Weighted cluster bounds for the depleted Kondo model on the honeycomb lattice at n = 1

Spin-½ electrons move on an infinite two-dimensional lattice with sites A and B in each cell. Each site i of kind B also has a localized spin ½, labelled i′. Each cell's bonds, with the far end's cell offset in brackets, are A–B, B–A(1,0), B–A(0,1). Each site has three bonds.

  H = −Σ_bonds t T_ij + Σ_sites J_K S_i·S_i′,

with T_ij = Σ_σ (c†_iσ c_jσ + h.c.) and S_i the spin at i. Here t = 1; J_K = 0 on A; J_K = −8 on B. There is n = 1 electron per site, and e is the ground-state energy per site. How well do clusters of 2 to 6 sites, and stars, bound e from below?

Bounds are rounded outwards (lower ones down, upper ones up), and levels are rounded down unless marked “about”. Unless stated otherwise, gaps and percentages come from the printed numbers.

Single bonds. Sharing each site's terms equally among its bonds writes H as a sum of two-site operators h.
  3 per cell (1 = A, 2 = B): h = −T_12 − (8/3) S_2·S_2′. With N = 0 to 4 electrons the lowest levels are 0, −1/3 − (1/3)√10 ≥ −1.3875, −2.1977, −1/3 − (1/3)√10 ≥ −1.3875 and 0.
The minima add, so e ≥ 3 × (−2.1977)/2 ≥ −3.2966.

Stars. Give each site its own terms and half of each of its bonds. Its neighbours then enter through a single orbital 2, with hopping ½√(Σt²).
  A: Σt² = 3 × 1², so h = −√0.75 T_12, with lowest levels 0, −0.5√3 ≥ −0.8661, −√3 ≥ −1.7321, −0.5√3 ≥ −0.8661 and 0 for N = 0 to 4.
  B: Σt² = 3 × 1², so h = −√0.75 T_12 − 8 S_1·S_1′, with lowest levels 0, −1 − 0.5√7 ≥ −2.3229, −2.8221, −1 − 0.5√7 ≥ −2.3229 and 0 for N = 0 to 4.
So e ≥ [−1.7321 − 2.8221]/2 = −2.2771.

Upper bounds come from trial states. Uncorrelated sites, filled at random so as to minimize just the on-site terms, have energy −1. A Fermi sea among frozen local spins (a net spin of 0.25 per site) gives e ≤ −1.9099. Separate strips holding 13/15 of the bonds, in matrix-product states of bond dimension 120, give e ≤ −1.8972. A gap is the distance from a lower bound to −1.9099, relative to the energy −1 + 1.9099 = 0.9099 gained over the uncorrelated sites.

Anderson's clusters. Averaging a ground state over the lattice's symmetries keeps its energy and gives equivalent terms equal means. So if a cluster operator h has the same total coefficient, for each type of term, as one cell of H, then 2e = ⟨h⟩, which is at least the lowest level λ of h over all sectors of particle number and Sᶻ. Particle–hole symmetry makes a chemical potential unnecessary. A cluster's means refer to the lowest state of h, or to a mixture if there are several. The table gives the lower bound on e when each total is shared equally, and when the shares are optimized. Sites are named by position, so B10 is site B of cell (1,0).
row | sites | shape | bonds | largest sector | equal weights | optimized | gap | seconds
(a) | A00 B00 A01 | path | 2 | 18 | −2.4823 | −2.4823 | 63% | <0.1
(b) | A00 B00 A01 A10 | star | 3 | 52 | −2.1327 | −2.1327 | 24% | <0.1
(c) | A01 B01 A10 B10 A11 | path | 4 | 325 | −2.4229 | −2.3929 | 53% | 0.2
(d) | A00 B00 A01 B01 A10 | tree | 4 | 325 | −2.3548 | −2.1327 | 24% | 0.5
(e) | B00 A01 B01 A10 B10 A11 | 6-ring | 6 | 2136 | −2.3822 | −2.3822 | 52% | 0.7
(f) | A01 B01 A02 B10 A11 B11 | tree | 5 | 2136 | −2.3300 | −2.1327 | 24% | 2
With equal weights (c), (d), (e) and (f) each lose to some smaller cluster. At equal size, optimized (f) beats (e) despite having fewer bonds.

Number the sites as listed, from 1. Row (c) has bonds 12 25 34 45. Its optimized weights round to
  h = −1.14(T_12 + T_34)/2 − 1.86(T_25 + T_45)/2 − 8(S_2·S_2′ + S_4·S_4′)/2.
With 0, 1, 2, … electrons the lowest levels are about 0.00, −2.02, −3.66, −4.41, −4.786, −4.786, −4.786, −4.41, −3.66, −2.02, 0.00. The proved minimum gives e ≥ −4.7858/2 = −2.3929.

Row (d) has bonds 12 23 25 34. In its certificate, h is the sum over rows of the coefficient times the average of the operators.
operators | equal share | mean at equal shares (uncertified) | optimized coefficient, rounded
T_ij, total −3:
  T_12, T_25 | 1/2 | 1.18 | −2
  T_23 | 1/4 | 0.77 | −1
  T_34 | 1/4 | 1.57 | 0
S_i·S_i′ on B, total −8:
  S_2·S_2′ | 1/2 | 0.13 | −8
  S_4·S_4′ | 1/2 | 0.17 | 0
The levels are about 0.00, −3.00, −4.265, −4.265, −4.265, −4.265, −4.265, −4.265, −4.265, −3.00, 0.00. The proved minimum gives e ≥ −4.2653/2 ≥ −2.1327. Equal weights let ⟨T_34⟩ exceed ⟨T_23⟩ by 0.80, and the optimum brings both to about 1.02. Site 4 ends up unused.

Reweighting (d) gains 0.2221, or 50% of its gap at equal weights. By the unrounded bounds of separate runs, reweighting only T_ij gives 31% of that gain and only S_i·S_i′ gives 5%.

The gap 0.2228 of (d) splits among the terms of H by the difference of their uncertified means:
term | coefficient per site | mean in the bound | in the best trial state | part of the gap
T_ij | −1.5 | 1.0220 | 0.8896 | 0.199
S_i·S_i′ on B | −4 | 0.1499 | 0.1439 | 0.024

Result: −2.1327 ≤ e ≤ −1.9099, a gap of 24%. The lower bound comes from row (d), as worked above.